Two unequal rooms joined by one door

The hard box 0 < x < 5, 0 < y < 4 has a thin hard wall at x = 3, open for 0 < y < 1. Bound the lowest levels of the continuum −∇².

Bounds, including those on the lowest level's shift, are rounded outwards (lower ones down, upper ones up). Gaps, percentages and the shift come from the printed numbers.

Without the wall, the first levels are 41π²/400 = 1.012 and 89π²/400 = 2.196. With the door shut, the first is 25π²/144 = 1.713473. At energy E, the mode sin qy with q = mπ/4 has κ = √(q² − E), and with unit value at the wall and zero at both ends, its slope drops there by D = κ(coth 3κ + coth 2κ).

Weinstein's method lowers the levels by relaxing ψ = 0 on the wall to the single condition ∫gψ dy = 0. Take g = 12 on (1, 1.25) and 5 on (1.25, 4), so that G = ∫g sin qy dy = [12 cos(q) − 7 cos(5q/4) − 5 cos(4q)]/q. At E = 1.68:

m | κ | D | G | G²/D ≤
1 | 1.0310915i | −21.875 | 12.2184 | −6.824
2 | 0.8874 | 1.836 | −1.478 | 1.190
3 | 1.9677 | 3.937 | 1.4346 | 0.523
4 | 2.862 | 5.724 | −3.836 | 2.571
5 | 3.707 | 7.414 | −1.235 | 0.206
6 | 4.5306 | 9.061 | −2.433 | 0.654
7 | 5.343 | 10.69 | 1.394 | 0.182
8 | 6.148 | 12.30 | 1.114 | 0.101
9 | 6.949 | 13.90 | 2.731 | 0.537
10 | 7.746 | 15.49 | 0.187 | 0.003

The later terms add at most 0.779, for a total of at most −0.078. A negative total means that the constraint removes the one level below E, so λ₁ ≥ 1.68. From above, let ψ solve −∇²ψ = Eψ in each room. Across the door it is piecewise linear, with 0 at the ends and 1 at 0.5. Its transform is F = [4 sin(q/2) − 2 sin(q)]/q². At E = 1.71:

m | κ | D | F | F²D ≤
1 | 1.045538i | −210.6 | 0.1889 | −7.514
2 | 0.8703 | 1.805 | 0.336 | 0.204
3 | 1.960 | 3.922 | 0.411 | 0.663
4 | 2.8565 | 5.713 | 0.4053 | 0.939
5 | 3.70287 | 7.4057 | 0.33134 | 0.814
6 | 4.5273 | 9.0546 | 0.21743 | 0.429
7 | 5.340 | 10.68 | 0.0974 | 0.102
9 | 6.947 | 13.89 | −0.059 | 0.049
10 | 7.744 | 15.49 | −0.078 | 0.095
11 | 8.540 | 17.08 | −0.0685 | 0.081

The modes that the table skips have F = 0. The later terms add at most 0.121, for a total of at most −4.017. This has the sign of ∫|∇ψ|² − Eψ², so λ₁ ≤ 1.71. With several functions of each kind the sums become matrices, whose negative eigenvalues count the levels. The first row below starts afresh, with a constant g on each piece of wall and a single hat function in each door, and later rows subdivide these, most finely near the wall's tips.

functions g, ψ | λ₁ | λ₂ | λ₃ | λ₄ | λ₁'s gap/shift | time
1, 1 | 1.663 to 1.706 | 2.67 to 3.06 | 3.18 to 3.54 | 4.05 to 4.81 | 368% | 80 ms
4, 2 | 1.6959 to 1.7036 | 3.017 to 3.045 | 3.503 to 3.531 | 4.695 to 4.773 | 66% | 0.1 s
8, 5 | 1.7009 to 1.7022 | 3.033 to 3.039 | 3.520 to 3.527 | 4.733 to 4.752 | 11% | 0.1 s
16, 12 | 1.70167 to 1.70180 | 3.036 to 3.037 | 3.524 to 3.526 | 4.744 to 4.746 | 1.1% | 0.2 s

The shift of λ₁ from the shut room is 0.01167 to 0.01181, and the table divides by the first. That is 1.7% of what removing the wall would give, with 25% of it open.